A moment hierarchy for spins 1 on a polyhedron of 4 triangles, 8 pentagons and 6 hexagons

All 28 sites have spin s = 1. H = Σ J Sᵢ·Sⱼ over 44 bonds:
J = 1 on the path 1–2–…–28, 1–6, 1–14, 2–4, 3–15, 5–24, 5–27, 7–22, 8–13, 9–11, 10–22, 12–17, 12–20, 15–28, 16–25, 18–23, 19–21, 26–28
It has 2.3×10¹³ states and 8 site symmetries. Enclose its ground-state energy E₀.

Bounds are rounded outwards (lower ones down, upper ones up). Gaps and percentages come from the printed bounds.

Luttinger–Tisza. As a matrix, J + diag(μ) ⪰ 0 for μ = 2.66 on {1,6,7,8,13,14,16,17,18,23,24,25}, 1.43 on {2,9,19,26}, 1.96 on {3,4,10,11,20,21,27,28} and 3.32 on {5,12,15,22}. Then H + ½Σ μSᵢ² is a sum of squares, and E₀ ≥ −½Σ μ s(s+1) = −½(12×2.66×2 + 4×1.43×2 + 8×1.96×2 + 4×3.32×2) ≥ −66.600. With s² instead, unentangled states have ⟨H⟩ ≥ −33.300.

Or split H into solvable pieces and their symmetry images, and add up the minima. S(A) sums the spins on the sites A:
  S₅·S(4,6,24,27) ≥ −1×(4 + 1) = −5; likewise S₁₂·S(11,13,17,20), S₁₅·S(3,14,16,28) and S₂₂·S(7,10,21,23)
  0.5 S₁·S(2,6) ≥ −0.5×1×(2 + 1) = −1.5 [8 images]
  0.5 S(2,3,4)² ≥ 0; likewise S(9,10,11)², S(19,20,21)² and S(26,27,28)²
  0.5 S₆·S(1,7) ≥ −0.5×1×(2 + 1) = −1.5 [8 images]
Pairs in several pieces get their full J: 2×0.5 = 1 on 1–2, 1–6, 6–7 (and pairs equivalent by symmetry). Subtract the squares' s(s+1) terms, 6×2 = 12. So E₀ ≥ −4×5 − 8×1.5 − 8×1.5 − 12 = −56. Luttinger–Tisza's optimum would make S₅·S(4,6,24,27) ≈ −6.6, below its minimum.

Singlets on 1–14, 2–4, 3–15, 5–27, 6–7, 8–13, 9–11, 10–22, 12–20, 16–17, 18–23, 19–21, 24–25, 26–28 give E₀ ≤ −14×2 = −28.

Matrix-product states of spin 0 keeping 10, 30, 100 and 300 multiplets (47 s) certify E₀ ≤ −41.523, −42.989, −43.428 and −43.509. From below, minimize ⟨H⟩ over moments that obey ⟨O†O⟩ ≥ 0 for O in a growing span of operators, and two commutator conditions that any ground state meets. Quadratics are Sᵢ·Sⱼ, Sᵢ×Sⱼ and the symmetric traceless tensors SᵢᵃSⱼᵇ (also with i = j). Gaps are relative to the best trial energy, −43.509:
  the identity and the 28 spins, which is Luttinger–Tisza with the best μ (63 moments, <0.1 s): E₀ ≥ −66.430, gap 53%
  + quadratics on the 44 bonds (665 moments, 0.3 s): E₀ ≥ −46.926, gap 7.9%
  + ⟨[H, Sᵢ·Sⱼ×Sₖ]⟩ = 0 on connected sites, where it needs no new moments (665 moments, 0.3 s): no gain at this precision
  + ⟨[O†, [H, O]]⟩ ≥ 0 on bonds (676 moments, 0.6 s): no gain at this precision
So −1.6760 ≤ E₀/28 ≤ −1.5538. Entanglement gains at least −33.3 + 43.509 = 10.209, and the enclosure's width, 3.417, is 33% of that.

The quadratics gain 19.504 in reaching −46.926. That bound falls to −50.586 (19% of the gain lost) without Sᵢ·Sⱼ, falls to −64.579 (91% of the gain lost) without Sᵢ×Sⱼ and barely changes without the tensors.

Uncertified mean ⟨Sᵢ·Sⱼ⟩ in the last relaxation (trial state in brackets), for 58 of the 378 pairs:
  distance 1: −1.355 (−1.390) on 4 pairs like 1–2, −1.106 (−1.013) on 8 pairs like 1–6, −0.695 (−0.439) on 8 pairs like 2–3, −1.045 (−1.206) on 4 pairs like 3–4, −1.145 (−1.073) on 8 pairs like 3–15, −1.037 (−0.956) on 8 pairs like 5–6, −1.363 (−1.320) on 4 pairs like 6–7
  distance 2: 0.273 (0.216) on 8 pairs like 1–3
  distance 3: −0.694 (−0.658) on 2 pairs like 1–8
  distance 4: 0.495 (0.595) on 4 pairs like 1–9
The pieces' gap of 29% arises as the trial state's unrounded correlations give S₅·S(4,6,24,27) ≈ −4.06 against −5, 0.5 S₁·S(2,6) ≈ −1.20 against −1.5, 0.5 S(2,3,4)² ≈ 0.92 against 0 and 0.5 S₆·S(1,7) ≈ −1.17 against −1.5.

With ⟨H⟩ at most the trial energy, quadratics and commutators certify that in any ground state ⟨Sᵢ·Sⱼ⟩, averaged over the 8 pairs like 2–3, is in [−1.404, 0.201], which leaves its sign open. Likewise S(S+1) ≤ 95.3, so the total spin is at most 9.